7 repelling beads joined by 11 springs

Classical beads a to g move in three dimensions. Each of the springs ab, ac, ad, ae, bc, bf, cd, cf, de, ef, fg has the energy r²/2, and each of the 21 pairs of beads adds 1/r, r being their distance. Springs can cross. Enclose the lowest energy E₀.

Bounds are rounded outwards (lower ones down, upper ones up), the best c down, and energies in other dimensions up. Gaps come from the printed bounds.

For any w > 0, 1/r ≥ m(w) − wr²/2 with m = (3/2)w^(1/3), and equality at w = 1/r³. Giving each pair a weight w leaves Σ m(w) plus a quadratic form in the positions, with the matrix Ω = L − L(w), where L is the springs' graph Laplacian and L(w) that of the weights. So Ω ⪰ 0 proves E₀ ≥ Σ m(w).

Equal weights. The degrees are 4, 3, 4, 3, 3, 4, 1, and det(λ − L) = λ(λ − 5)(λ⁵ − 17λ⁴ + 108λ³ − 316λ² + 414λ − 182). Its lowest nonzero root, 0.8573, must cover the eigenvalue 7w of L(w), so w = 0.1224 (rounded down) and E₀ ≥ 15.64.

Paths. There are 11, 8, 2 pairs at graph distances D = 1, 2, 3. Try w = c/D³. By Cauchy–Schwarz a pair's r² is at most D times the sum of r² along a shortest path, so it loads each spring there by c/D², shared equally among such paths. The eight heaviest loads, divided by c, are
fg: 1 + 3/4 + 2/9 = 1.9722
ef: 1 + (8/3)/4 + (5/6)/9 = 1.7593
cf: 1 + (13/6)/4 + (5/6)/9 = 1.6343
bf: 1 + (11/6)/4 + (1/3)/9 = 1.4954
cd: 1 + (4/3)/4 + (1/2)/9 = 1.3889
ab: 1 + (4/3)/4 + (1/3)/9 = 1.3704
ae: 1 + (7/6)/4 + (1/3)/9 = 1.3287
de: 1 + (5/6)/4 + (1/2)/9 = 1.2639
Loads up to 1 keep Ω ⪰ 0, so c ≈ 0.5070. The unrounded c gives m ≈ 1.1961, 0.5981, 0.3987 and E₀ ≥ 18.73. Testing Ω directly allows c = 0.612, for 19.95.

Free weights. E is convex in the Gram matrix of the beads, so its minimum in 6 dimensions is easy to find, and its unrounded distances give the best w, here rounded down.
pairs | D | r | w | m
ab | 1 | 1.152 | 0.654 | 1.30202
ac | 1 | 1.011 | 0.968 | 1.48383
ad | 1 | 1.015 | 0.955 | 1.47715
ae | 1 | 1.121 | 0.71 | 1.33817
bc | 1 | 1.014 | 0.959 | 1.47921
bf | 1 | 1.174 | 0.617 | 1.27699
cd | 1 | 1.168 | 0.627 | 1.28385
cf | 1 | 1.218 | 0.553 | 1.23121
de | 1 | 1.100 | 0.751 | 1.36345
ef | 1 | 1.324 | 0.43 | 1.13218
fg | 1 | 1.301 | 0.453 | 1.15201
af | 2 | 1.636 | 0.228 | 0.91637
bd | 2 | 1.923 | 0.14 | 0.77887
be | 2 | 1.721 | 0.196 | 0.87132
bg | 2 | 2.274 | 0.085 | 0.65952
ce | 2 | 1.391 | 0.371 | 1.07783
cg | 2 | 2.441 | 0.0687 | 0.61434
df | 2 | 1.946 | 0.135 | 0.76949
eg | 2 | 2.426 | 0.07 | 0.61819
ag | 3 | 2.927 | 0.0398 | 0.51214
dg | 3 | 3.172 | 0.0313 | 0.47272
Ω has the diagonal 0.445, 0.349, 0.453, 0.361, 0.472, 1.584, 0.252, and exact elimination finds only the positive pivots 0.445, 0.08, 0.397, 0.007, 0.004, 0.005. So E₀ ≥ 21.8108. Weights of 14 digits (<0.01 s) give 21.819413, and with the best of 150 descents in 3D,
21.819413 ≤ E₀ ≤ 21.819414.

Relative to the upper bound, the gap is 28% with equal weights, 14% with paths, 8.6% with the best c and under 0.0001% with free weights. The relaxed optimum spans 3 dimensions (numerically), with Σx² = 6.80, 1.86, 0.662 along its principal axes. The best energies found in 1D (25.3823) and in 2D (22.2132) obey the same bound.